Relaxation rate of a birth–death process with pairwise autocatalysis

A count n = 0, 1, 2, … rises by one at rate b(n) = 16 + 0.25n(n − 1) (inflow + pairwise autocatalysis) and falls by one at rate d(n) = 4n + 0.5n(n − 1) (decay + pairwise competition). Bound the generator's gap Δ, with no cut-off on n.

Bounds are rounded outwards (lower ones down, upper ones up), and the constant B in Hardy's inequality is rounded up. Percentages come from the printed bounds.

For any observable f, the differences f(n+1) − f(n) decay under a tridiagonal matrix whose row n is −d(n), a(n) = b(n) + d(n+1), −b(n+1). Constants drop out, so its lowest level is Δ. A positive trial vector with successive ratios v(n) gives Chen's Barta-type bound Δ ≥ inf κ(n), κ = a(n) − d(n)/v(n−1) − b(n+1)v(n).
With v = 1, κ = 0.5n + 4, and runs 4, 4.5, 5, 5.5, 6, 6.5, …. Its least value is at n = 0, so Δ ≥ 4.

From π(n+1)/π(n) = b(n)/d(n+1), the equilibrium π runs 0.029, 0.118, 0.209, 0.230, 0.183, 0.116, 0.062, 0.030, 0.013, 0.0055, 0.0022, …, with median 3. Hardy's inequality gives Δ ≥ 1/(4B), where B is the largest product of a tail's probability and the resistance Σ1/(πb) between it and the median. From the unrounded π, the largest on each side are 0.147 × 0.821 for n ≤ 1 and 0.231 × 0.536 for n ≥ 5. So Δ ≥ 1/(4 × 0.124) ≥ 2.01.

To force κ ≥ x, take p(n) = b(n+1)v(n) from the pivots p(n) = a(n) − x − b(n)d(n)/p(n−1):
n | b | d | a | p at x = 5.6, rounded down | at 5.7, up
0 | 16 | 0 | 20 | 14.4 | 14.3
1 | 16 | 4 | 25 | 14.95 | 14.83
2 | 16.5 | 9 | 31.5 | 15.96 | 15.79
3 | 17.5 | 15 | 39.5 | 17.45 | 17.18
4 | 19 | 22 | 49 | 19.44 | 18.97
5 | 21 | 30 | 60 | 21.99 | 21.09
6 | 23.5 | 39 | 72.5 | 25.22 | 23.35
7 | 26.5 | 49 | 86.5 | 29.41 | 25.19
8 | 30 | 60 | 102 | 35.19 | 24.85
9 | 34 | 72 | 119 | – | 14.79
10 | 38.5 | 85 | 137.5 | – | −89.46
As p(8) ≥ b(9), continue with v = 1. Then κ(9 + j) − 5.6 ≥ 0.5j + 2.9 ≥ 0, so Δ ≥ 5.6. The pivot −89.46 shows that a finite block has a level at or below 5.7, so Δ ≤ 5.7.

The same two tests, with x optimized:
pivots kept | tail v | Δ ≥ | Δ ≤ | width over the best upper bound | seconds
3 | 1 | 4.74 | 10.9 | 109% | 0.02
5 | 1 | 5.27 | 7.52 | 40% | 0.02
8 | 1 | 5.589 | 5.95 | 6.4% | 0.02
11 | 1 | 5.6385 | 5.677 | 0.68% | 0.02
14 | 1 | 5.64287 | 5.6460 | 0.055% | 0.02
16 | 1 | 5.64314 | 5.64367 | 0.0094% | 0.02
19 | 1 | 5.64319 | 5.64323 | <0.001% | 0.03

So 5.64319 ≤ Δ ≤ 5.64323, a width of under 0.001% of the upper bound. Hardy reaches 36% of that bound, and v = 1 reaches 71%. The test function n has ⟨b⟩/Var n ≈ 18.7/3.27, about 1.01 times that bound (uncertified).